Squares of differential operators for a position-dependent mass

(a) On the line, with p = −i d/dx, let H = (1/2)px²p + p² + 3x⁴ + x². Enclose E₀, the infimum of ⟨H⟩.
(b) As in (a), with H = (1/2)px²p + p² + 6x⁴ + x².

Bounds are rounded outwards (lower ones down, upper ones up). Gaps and percentages come from the rounded numbers as printed.

(a) H is real, so take ψ real. Products are reduced by parts: ∫fψψ′ = −½∫f′ψ².

The squares
  3‖x²ψ − (4/15)ψ‖² = ⟨3x⁴ − (8/5)x² + 16/75⟩
  (1/2)‖xψ′‖² = ⟨(1/2)px²p⟩
  ‖ψ′ + (8/5)xψ‖² = ⟨p² + (64/25)x² − 8/5⟩
  (1/25)‖xψ‖² = ⟨(1/25)x²⟩
add up to ⟨H − 104/75⟩, so E₀ ≥ 104/75 > 1.3866.

Mixing xψ′ into the squares does better:
  3‖x²ψ + (2/5)xψ′ − (1/40)ψ‖² = ⟨(12/25)px²p + 3x⁴ − (15/4)x² + 51/1600⟩
  (1/50)‖xψ′ + (1/8)ψ‖² = ⟨(1/50)px²p − 7/3200⟩
  ‖ψ′ + (43/20)xψ‖² = ⟨p² + (1849/400)x² − 43/20⟩
  (51/400)‖xψ‖² = ⟨(51/400)x²⟩
These add up to ⟨H − 1357/640⟩, so E₀ ≥ 1357/640 > 2.1203.

The state e^(−7x²/6) has ⟨px²p⟩ = 3/4, ⟨p²⟩ = 7/6, ⟨x⁴⟩ = 27/196 and ⟨x²⟩ = 3/14, so E₀ ≤ 3/8 + 7/6 + 81/196 + 3/14 = 2551/1176 < 2.1693.

So 2.1203 ≤ E₀ ≤ 2.1693, a gap of 2.6% of the height above the least value of H's Weyl symbol (1.92). Numerically (uncertified) E₀ ≈ 2.16615. On the same scale the lower bounds 1.3866 and 2.1203 miss it by 41% and 2.4%, and the upper by 0.16%.

(b) The squares
  6‖x²ψ − (1/4)ψ‖² = ⟨6x⁴ − 3x² + 3/8⟩
  (1/2)‖xψ′‖² = ⟨(1/2)px²p⟩
  ‖ψ′ + 2xψ‖² = ⟨p² + 4x² − 2⟩
add up to ⟨H − 13/8⟩, so E₀ ≥ 13/8 = 1.625.

Mixing xψ′ into the squares does better:
  6‖x²ψ + (5/18)xψ′ − (1/36)ψ‖² = ⟨(25/54)px²p + 6x⁴ − (16/3)x² + 11/216⟩
  (1/27)‖xψ′ + (5/4)ψ‖² = ⟨(1/27)px²p + 5/432⟩
  ‖ψ′ + (5/2)xψ‖² = ⟨p² + (25/4)x² − 5/2⟩
  (1/12)‖xψ‖² = ⟨(1/12)x²⟩
These add up to ⟨H − 39/16⟩, so E₀ ≥ 39/16 > 2.437.

The state e^(−3x²/2) has ⟨px²p⟩ = 3/4, ⟨p²⟩ = 3/2, ⟨x⁴⟩ = 1/12 and ⟨x²⟩ = 1/6, so E₀ ≤ 3/8 + 3/2 + 1/2 + 1/6 = 61/24 < 2.542.

So 2.437 ≤ E₀ ≤ 2.542, a gap of 4.6% of the height above the least value of H's Weyl symbol (2.27). Numerically (uncertified) E₀ ≈ 2.5232. On the same scale the lower bounds 1.625 and 2.437 miss it by 40% and 3.8%, and the upper by 0.83%.